Ground-state phase diagram of the 3-state Potts model on the checkerboard lattice

The infinite checkerboard lattice consists of the integer points (x, y) with x + y odd, with metric R² = x² + y². Only symmetries that also keep the grid of points with x and y both even count. Each site has one of 3 colours s, and H = Σ J δ(sᵢ, sⱼ), counting each pair once, with couplings labelled by symmetry class.

class | R² | example | pairs per site
1 | 2 | (1,0) to (0,1) | 2
2 | 4 | (−1,0) to (1,0) | 1
5 | 16 | (−3,0) to (1,0) | 1

Bound the ground-state energy per site, E₀, for all real J₁, J₂ and J₅.

With spatial averages P = ⟨δ(sᵢ, sⱼ)⟩, the energy per site is E = 2J₁P₁ + J₂P₂ + J₅P₅. An inequality that holds in every state of a small cluster can be averaged over all the cluster's symmetry images. That makes it a linear constraint on these moments in any configuration, periodic or not. Below, a, b, c, … are the values on a cluster's sites, in order, and brackets give the classes of their pairs.

On the right triangle a (−1,0), b (1,0), c (0,1) [ac, bc in class 1; ab in 2], weights 1, 1, −1 give ⟨Σ N²⟩ = 3 − 4P₁ + 2P₂ ≥ 1, or L₁ = 1 − 2P₁ + P₂ ≥ 0. Here N is the total weight of the sites of one colour, and 3 integers with a given sum have the least Σ N² when as equal as possible.
On the straight row a (−1,0), b (1,0), c (3,0) [ab, bc in 2; ac in 5], weights 1, −1, 1 give ⟨Σ N²⟩ = 3 − 4P₂ + 2P₅ ≥ 1, or L₂ = 1 − 2P₂ + P₅ ≥ 0.
On the square a (0,−1), b (−1,0), c (1,0), d (0,1) [ab, ac, bd, cd in 1; ad, bc in 2], unit weights give ⟨Σ N²⟩ = 4 + 8P₁ + 4P₂ ≥ 4+1+1, or L₃ = −1 + 4P₁ + 2P₂ ≥ 0.

These, with the obvious P₁ ≥ 0, P₂ ≥ 0, P₅ ≥ 0 and 1 − P₅ ≥ 0, enclose a polytope with 9 vertices. As E is linear, its least value at a vertex bounds E₀ from below.

vertex | k with Lₖ = 0 | P₁ | P₂ | P₅ | E
I | 1, 2 | 1 | 1 | 1 | 2J₁ + J₂ + J₅
II | 2 | 0 | 1 | 1 | J₂ + J₅
III | 1 | 1/2 | 0 | 1 | J₁ + J₅
IV | 3 | 1/4 | 0 | 1 | (J₁ + 2J₅)/2
V | 3 | 0 | 1/2 | 1 | (J₂ + 2J₅)/2
VI | 1 | 1/2 | 0 | 0 | J₁
VII | 3 | 1/4 | 0 | 0 | J₁/2
VIII | 1, 2 | 3/4 | 1/2 | 0 | (3J₁ + J₂)/2
IX | 2, 3 | 0 | 1/2 | 0 | J₂/2

Periodic structures realize these:
I: colour 1 everywhere.
II: colour 1 where x ≡ 1 mod 2; otherwise colour 2 (2-site cell).
III: colour 1 where x + y ≡ 1 mod 4; otherwise colour 2 (4-site √2×√2 cell).
IV: colour 1 at (1,0); colour 2 at (0,1); otherwise colour 3, with periods (2,2), (2,−2) (4-site √2×√2 cell).
V: colour 1 at (1,0); colour 2 at (1,2); otherwise colour 3, with periods (2,2), (2,−2) (4-site √2×√2 cell).
VI: colour 1 where x − y ≡ 0 mod 3; colour 2 for 1; otherwise colour 3 (6-site cell).
VII: colour 1 where 2x + y ≡ 0, 5 mod 6; colour 2 for 3, 4; otherwise colour 3 (6-site cell).
VIII: colour 1 where x − y ≡ 1, 3 mod 8; otherwise colour 2 (8-site cell).
IX: colour 1 where 5x + y ≡ 1, 3 mod 12; colour 2 for 9, 11; otherwise colour 3 (12-site cell).

As all 9 are realized, the bound is always exact. A realized vertex is a ground state wherever no adjacent vertex (in brackets) is lower, for example:
III: J₁ + J₂ ≥ 0 (I), J₁ ≤ 0 (IV), J₅ ≤ 0 (VI).
IV: J₁ ≥ 0 (III), J₂ ≥ J₁ (V), J₅ ≤ 0 (VII).
V: J₂ ≥ 0 (II), J₁ ≥ J₂ (IV), J₅ ≤ 0 (IX).
VI: J₅ ≥ 0 (III), J₁ ≤ 0 (VII), J₁ + J₂ ≥ 0 (VIII).
VII: J₅ ≥ 0 (IV), J₁ ≥ 0 (VI), J₂ ≥ J₁ (IX).
VIII: J₁ + J₂ + 2J₅ ≥ 0 (I), J₁ + J₂ ≤ 0 (VI), J₁ ≤ 0 (IX).
IX: J₂ + 2J₅ ≥ 0 (II), J₅ ≥ 0 (V), J₁ ≥ J₂ (VII), J₁ ≥ 0 (VIII).

The last table starts from the box in which each moment has its own range, and admits the Lₖ by cluster size. It counts the region's vertices and those that a structure realizes. The searches whose results were kept took 0.1 s.

inequalities | vertices | realized | relative volume
none | 8 | 2 | 2.18
up to 3 sites | 8 | 6 | 1.14
up to 4 sites | 9 | 9 | 1.00